A correlation in the hard-core lattice gas on the bilayer triangular lattice with two types of bond

The infinite bilayer triangular lattice has sites A and B in each cell (x,y). With a bare letter meaning cell 0, the bonds of type 1 are the translates of A–A(1,0), A–A(0,1), A–A(1,−1) and A–B; those of type 2 are the translates of B–B(1,0), B–B(0,1) and B–B(1,−1). Each site holds n = 0 or 1 particles. The Boltzmann weight has a factor (1 − nᵢnⱼ) for each bond of type 1, 2^(nᵢnⱼ) for each bond of type 2 and (1/4)^nᵢ for each site. Bound ⟨nᵢnⱼ⟩ on sites B and B(0,1), averaged over the lattice's symmetries, in any periodic Gibbs state.

Bounds are rounded outwards (lower ones down, upper ones up), and the gaps between them come from the printed numbers.

Averaging over lattice symmetries keeps a state Gibbs. In a Gibbs state any finite set of free sites has Boltzmann probabilities given its boundary (the Dobrushin–Lanford–Ruelle equations), but the boundary's distribution is unknown. So any quantity's average lies between its least and greatest conditional mean, and terms that average to zero by symmetry may be added to it first. The tables give these conditional means, with one boundary state for each distinct row of means, and in each ⟨X⟩ is the wanted average. Boundary states that break an exclusion, or leave the free sites no allowed state, cannot occur and are left out.

Let site 0 = B be free, with the boundary 1 = A, 2 = B(1,0), 3 = B(−1,0), 4 = B(0,1), 5 = B(0,−1), 6 = B(1,−1), 7 = B(−1,1). Take X = (n₀n₂ + n₀n₃ + n₀n₄ + n₀n₅ + n₀n₆ + n₀n₇)/6 and Y = (n₂n₄ + n₂n₆ + n₃n₅ + n₃n₇ + n₄n₇ + n₅n₆)/6. By symmetry ⟨X⟩ = ⟨Y⟩.
boundary | odds 0:1 | X | Y | X − (X − Y) | X + (3/2)(X − Y)
0000000 | 4:1 | 0 | 0 | 0 | 0
0000001 | 2:1 | 1/18 | 0 | 0 | 0.139
0000011 | 1:1 | 1/6 | 0 | 0 | 0.417
0000110 | 1:1 | 1/6 | 1/6 | 0.167 | 0.167
0000111 | 1:2 | 1/3 | 1/6 | 0.167 | 0.583
0001111 | 1:4 | 8/15 | 1/3 | 0.333 | 0.833
0010101 | 1:2 | 1/3 | 1/3 | 0.333 | 0.333
0010111 | 1:4 | 8/15 | 1/2 | 0.500 | 0.583
0011010 | 1:2 | 1/3 | 0 | 0 | 0.833
0011111 | 1:8 | 20/27 | 2/3 | 0.667 | 0.852
0111111 | 1:16 | 16/17 | 1 | 1.000 | 29/34
1000110 | 1:0 | 0 | 1/6 | 0.167 | −0.250
1001111 | 1:0 | 0 | 1/3 | 0.333 | −0.500
1010111 | 1:0 | 0 | 1/2 | 0.500 | −0.750
1011111 | 1:0 | 0 | 2/3 | 0.667 | −1.000
1111111 | 1:0 | 0 | 1 | 1.000 | −1.500
X − (X − Y) is least at 0000000, 0000001 and two other rows, so ⟨X⟩ ≥ 0. X + (3/2)(X − Y) is greatest at 0111111, so ⟨X⟩ ≤ 29/34.

Using every such identity gives a linear program for the boundary states' probabilities. Each row below adds one set of free sites, which replaces any that it contains. Gaps are relative to |⟨nᵢnⱼ⟩|, which is 0.757 at the last row's midpoint.
region added | unknowns | ⟨nᵢnⱼ⟩ ≥ | ⟨nᵢnⱼ⟩ ≤ | gap | time
each single site | 36 | 0.432 | 0.826 | 52% | 0.02 s
B, B(0,1) | 238 | 0.712 | 0.795 | 11% | 0.06 s
A, A(0,1) | 298 | 0.736 | 0.772 | 4.8% | 0.1 s
A, B | 354 | 0.743 | 0.770 | 3.6% | 0.2 s
B, B(1,0), B(0,1) | 502 | 0.744 | 0.770 | 3.4% | 0.4 s
A, A(1,0), A(0,1) | 552 | 0.744 | 0.770 | 3.4% | 0.6 s

In row 3, the range is [0.000, 0.883] from one region and its own symmetries alone, [0.239, 0.824] with identities between single sites and [0.711, 0.785] with those between pairs. The largest shifts, in total variation, that each neighbour alone can cause in a site's distribution sum to as much as 16/17 + 6×1/6 ≈ 1.94, so Dobrushin's criterion does not apply. With the weight 2^(nᵢnⱼ) changed to w^(nᵢnⱼ), row 3 gives [0.060, 0.066] at w = 5/4, [0.126, 0.164] at w = 3/2, [0.985, 0.986] at w = 3 and [0.999, 1.000] at w = 5.